The saturation field of the extended Hubbard model on a two-dimensional net with four-rings, hexagons and three sites per cell

Spin-½ electrons move on an infinite two-dimensional lattice with sites A, B and C in each cell. Each cell's bonds, with the far end's cell offset in brackets, are of two types:
  α: A–C, B–C, A–C(0,1), C–B(0,1)
  β: A–B(1,1)
Coordination numbers are 3 for A and B, and 4 for C.

  H = Σ_bonds [−t T_ij + V q_i q_j] + Σ_sites (U/2) q_i²,

with T_ij = Σ_σ (c†_iσ c_jσ + h.c.) and q_i = n_i − 1. Here t = 1, V = 1 and U = 16. There is n = 1 electron per site. A field adds −ω times the total Sᶻ. What is the least ω = ω_c at which the state with all spins up is a ground state?

Bounds are rounded outwards (lower ones down, upper ones up), and Lanczos's values of Δ up. Percentages come from the printed bounds.

A lower bound on ω_c. The polarized state cannot hop, and is an eigenstate of H with energy 0 per site. If one flipped spin changes H by Δ, a dilute gas of them wins for ω < −Δ. Apply −2 S⁻_A − 2 S⁻_B + 3 S⁻_C, summed over the cells R with phase exp(ik·R) at k = (π, 0). Lanczos's recursion from this state has the diagonal elements 0, 15, 103632/6481, ≈15.812, ≈13.376 and squared couplings 232/17, 6481/493, ≈10.539, ≈15.125. Numbers marked ≈ are rounded from exact fractions, which the later steps use. Two vectors give Δ = 7.5 − √(56.25 + 232/17) ≤ −0.8604, and further ones −0.9023, −0.9040 and −0.9041.
A larger basis has every configuration, up to translation, that H reaches in a few steps from a flip within one site. With 153 of them, the lowest Δ is about −0.800 at k = (0, 0), −0.696 at (0, π/2), −0.527 at (0, π), −0.702 at (2π/3, 2π/3), −0.905 at (π, 0), −0.794 at (π, π/2) and −0.533 at (π, π). At k = (π, 0) the proved bounds are:
steps | configurations | ω_c is at least
1 | 13 | 0.8610
2 | 33 | 0.9028
3 | 63 | 0.9044
4 | 103 | 0.9045
Going on to 783 configurations adds nothing at this precision.
The flip can also fall apart. A hole at k = (π, 0) changes H by at most 4.6278, and a distant down electron at k = (0, 0) by at most 4.6278, which together prove nothing.

An upper bound. Spread the terms of one cell of H − ωSᶻ over equivalent places in a cluster operator h, or in several (I, II, …). The whole is then a positive sum of symmetric copies of these, so if all spins up is lowest in each, it is an exact ground state. The table has the least ω for which this was proved, with each type of term's total shared equally and with the shares optimized. In equal sharing, each of several clusters counts once for every symmetric copy that it has per cell. The equivalent sites are A ~ B. Sites are named by position, so B10 is site B of cell (1,0).
row | sites | bonds | equal weights | optimized | excess over 0.9045 | seconds
(a) | A00 B11; A00 C00 | 1β; 1α | 3.069 | 2.911 | 222% | <0.1
(b) | A00 C00 B11 | 1α 1β | 4.066 | 2.193 | 142% | <0.1
(c) | A00 C00 C01 B11 | 2α 1β | 2.914 | 1.430 | 58% | 0.1
(d) | A00 C00 B01 C01 B11 | 4α 1β | 1.749 | 1.230 | 36% | 0.2
(e) | A00 A01 C01 B11 C11 B12 | 4α 2β | 1.685 | 1.685 | 86% | 0.5
(f) | A00 A10 C10 B11 C11 B21 | 4α 2β | 2.285 | 1.203 | 33% | 0.6
(g) | A00 C00 A01 B01 C01 B02 B11 | 6α 1β | 2.147 | 1.013 | 12% | 6

Row (a), with sites numbered from 1 as listed, has bonds β 12 in I and α 12 in II. At ω = 2.92, take
  h on I = −T_12 + 4.153(q_1² + q_2²)/2 + q_1 q_2 − 1.947(Sᶻ_1 + Sᶻ_2)/2.
  h on II = −4 T_12 + 11.847 q_1² + 8 q_2² + 4 q_1 q_2 − 3.893 Sᶻ_1 − 2.92 Sᶻ_2.
All spins up has −0.9735 and −3.4065. With Sᶻ lower by ½, 1, 3/2, … the lowest levels exceed that by about 1.56, 0.003, 2.54, 1.95 on I; 7.08, 0.01, 10.69, 6.81 on II. So ω_c ≤ 2.92. The table's 2.911 has a separate certificate, not shown, with less rounded coefficients.

Row (b) has bonds α 12, β 13. At ω = 2.2, take
  h = −4 T_12 − T_13 + 16.082 q_1² − 0.082 q_3² + 8 q_2² + 4 q_1 q_2 + q_1 q_3 − 4.107 Sᶻ_1 − 0.293 Sᶻ_3 − 2.2 Sᶻ_2.
All spins up has −3.3. The levels exceed that by about 0.003, 0.008, 0.08, 0.28, 6.29, 6.60. So ω_c ≤ 2.2. The table's 2.193 has a separate certificate.

Row (c) has bonds α 12 13, β 14. At ω = 1.43, take
  h = −4(T_12 + T_13)/2 − T_14 + 16.09 q_1² − 0.09 q_4² + 8(q_2² + q_3²)/2 + 4(q_1 q_2 + q_1 q_3)/2 + q_1 q_4 − 2.551 Sᶻ_1 − 0.309 Sᶻ_4 − 1.43(Sᶻ_2 + Sᶻ_3)/2.
All spins up has −2.145. The levels exceed that by about 0.0001, 0.0004, 0.05, 0.23, 0.44, 0.62, 3.97, 4.29. So ω_c ≤ 1.43.

Row (d) has bonds α 12 14 23 34, β 15. At ω = 1.23, take
  h = −3.305(T_12 + T_14)/2 − 0.695(T_23 + T_34)/2 − T_15 + 15.373 q_1² + 0.717 q_3² − 0.09 q_5² + 8(q_2² + q_4²)/2 + 2.419(q_1 q_2 + q_1 q_4)/2 + 1.581(q_2 q_3 + q_3 q_4)/2 + q_1 q_5 − 1.827 Sᶻ_1 − 0.318 Sᶻ_3 − 0.315 Sᶻ_5 − 1.23(Sᶻ_2 + Sᶻ_4)/2.
All spins up has −1.845. The levels exceed that by about 0.0005, 0.0005, 0.04, 0.19, 0.35, 0.53, 0.85, 1.03, 3.37, 3.69. So ω_c ≤ 1.23.

Row (g) is best, and equal weights reach only 1.685. Result: 0.9045 ≤ ω_c ≤ 1.013. So no larger complex can lie more than 0.1085 per flip below the best of the trial states. The upper bound comes from row (g), by a separate certificate that is not shown.